A relativistic kinetic energy with a quartic potential in two dimensions

(a) A particle in two dimensions has H = √(p² + M²) + V with M = 1/2 and V = r⁴/2 (ħ = c = 1). Enclose its lowest energy E₀ with angular momentum ℓ = 3.
(b) As in (a), with V = 2r⁴.
(c) As in (a), with V = 9r⁴.

Bounds are rounded outwards (lower ones down, upper ones up). Gaps and percentages come from the rounded numbers as printed.

(a) Writing ψ = r³e^(3iθ)f(r) makes f a radial function in 8 dimensions, on which |p| acts as it does there. As e^(−t|p|) preserves positivity, Barta's |p| ≥ (|p|φ)/φ holds for φ > 0. On the Poisson kernel b(b² + r²)^(−9/2), and on its integral over b, |p| acts as −∂/∂b. By Cauchy–Schwarz, √(p² + M²) ≥ k|p| + M√(1 − k²) for 0 ≤ k ≤ 1.

φ = (1 + r²)^(−7/2) gives |p| ≥ 7/(1 + r²). With k = 24/25 and U = V + (24/25)(7/(1 + r²)),
  (r² + 1)(U − 56/15) = r⁶/2 + r⁴/2 − 56r²/15 + 224/75 = (r² − 4/3)²(r²/2 + 34/21) + (3/14)(r² − 32/45)² ≥ 0
so E₀ ≥ 56/15 + 7/50 = 581/150 > 3.87.

φ = (9/4 + r²)^(−9/2) gives |p| ≥ (12 − 2r²/3)/(9/4 + r²). With k = 24/25 and U = V + (24/25)((12 − 2r²/3)/(9/4 + r²)),
  (4r² + 9)(U − 383/100) = 2r⁶ + 9r⁴/2 − 447r²/25 + 1161/100 = (r² − 6/5)²(2r² + 127/50) + (169/25)(r² − 141/130)² ≥ 0
so E₀ ≥ 383/100 + 7/50 = 397/100 = 3.97.

Upper bound. The state f = e^(−a²r²/2) has ⟨H⟩ ≤ √(4a² + 1/4) + 10/a⁴, by concavity of the root. That is least near a = 1.82, and a = 7/4 gives E₀ ≤ 5√2/2 + 2560/2401 < 4.61.

So 3.97 ≤ E₀ ≤ 4.61, a gap of 16% of the height above M + min V (3.97). Numerically (uncertified) E₀ ≈ 4.470. On the same scale the lower bounds 3.87 and 3.97 miss it by 15% and 13%, and the upper by 3.5%.

(b) φ = (1 + r²)^(−7/2) gives |p| ≥ 7/(1 + r²). With k = 24/25 and U = V + (24/25)(7/(1 + r²)),
  (r² + 1)(U − 49/10) = 2r⁶ + 2r⁴ − 49r²/10 + 91/50 = (r² − 2/3)²(2r² + 8/3) + 2(r² − 67/120)² + 49/4320 ≥ 0
so E₀ ≥ 49/10 + 7/50 = 126/25 = 5.04.

φ = (1 + r²)^(−9/2) gives |p| ≥ (8 − r²)/(1 + r²). With k = 24/25 and U = V + (24/25)((8 − r²)/(1 + r²)),
  (r² + 1)(U − 101/20) = 2r⁶ + 2r⁴ − 601r²/100 + 263/100 = (r² − 3/4)²(2r² + 927/200) + (73/200)(r² − 1/4)² ≥ 0
so E₀ ≥ 101/20 + 7/50 = 519/100 = 5.19.

Upper bound. The state f = e^(−a²r²/2) has ⟨H⟩ ≤ √(4a² + 1/4) + 40/a⁴, by concavity of the root. That is least near a = 2.40, and a = 5/2 gives E₀ ≤ √101/2 + 128/125 < 6.05.

So 5.19 ≤ E₀ ≤ 6.05, a gap of 16% of the height above M + min V (5.38). Numerically (uncertified) E₀ ≈ 5.878. On the same scale the lower bounds 5.04 and 5.19 miss it by 16% and 13%, and the upper by 3.2%.

(c) φ = (4/9 + r²)^(−7/2) gives |p| ≥ (14/3)/(4/9 + r²). With k = 24/25 and U = V + (24/25)((14/3)/(4/9 + r²)),
  (9r² + 4)(U − 20/3) = 81r⁶ + 36r⁴ − 60r² + 1024/75 = 81r²(r² − 1/3)² + 90(r² − 23/60)² + 257/600 ≥ 0
so E₀ ≥ 20/3 + 7/50 = 1021/150 > 6.80.

φ = (4/9 + r²)^(−9/2) gives |p| ≥ (16/3 − 3r²/2)/(4/9 + r²). With k = 24/25 and U = V + (24/25)((16/3 − 3r²/2)/(4/9 + r²)),
  (9r² + 4)(U − 34/5) = 81r⁶ + 36r⁴ − 1854r²/25 + 472/25 = 81r²(r² − 2/5)² + (504/5)(r² − 121/280)² + 391/7000 ≥ 0
so E₀ ≥ 34/5 + 7/50 = 347/50 = 6.94.

Upper bound. The state f = e^(−a²r²/2) has ⟨H⟩ ≤ √(4a² + 1/4) + 180/a⁴, by concavity of the root. That is least near a = 3.25, and a = 10/3 gives E₀ ≤ √1609/6 + 729/500 < 8.15.

So 6.94 ≤ E₀ ≤ 8.15, a gap of 16% of the height above M + min V (7.42). Numerically (uncertified) E₀ ≈ 7.923. On the same scale the lower bounds 6.80 and 6.94 miss it by 15% and 13%, and the upper by 3.1%.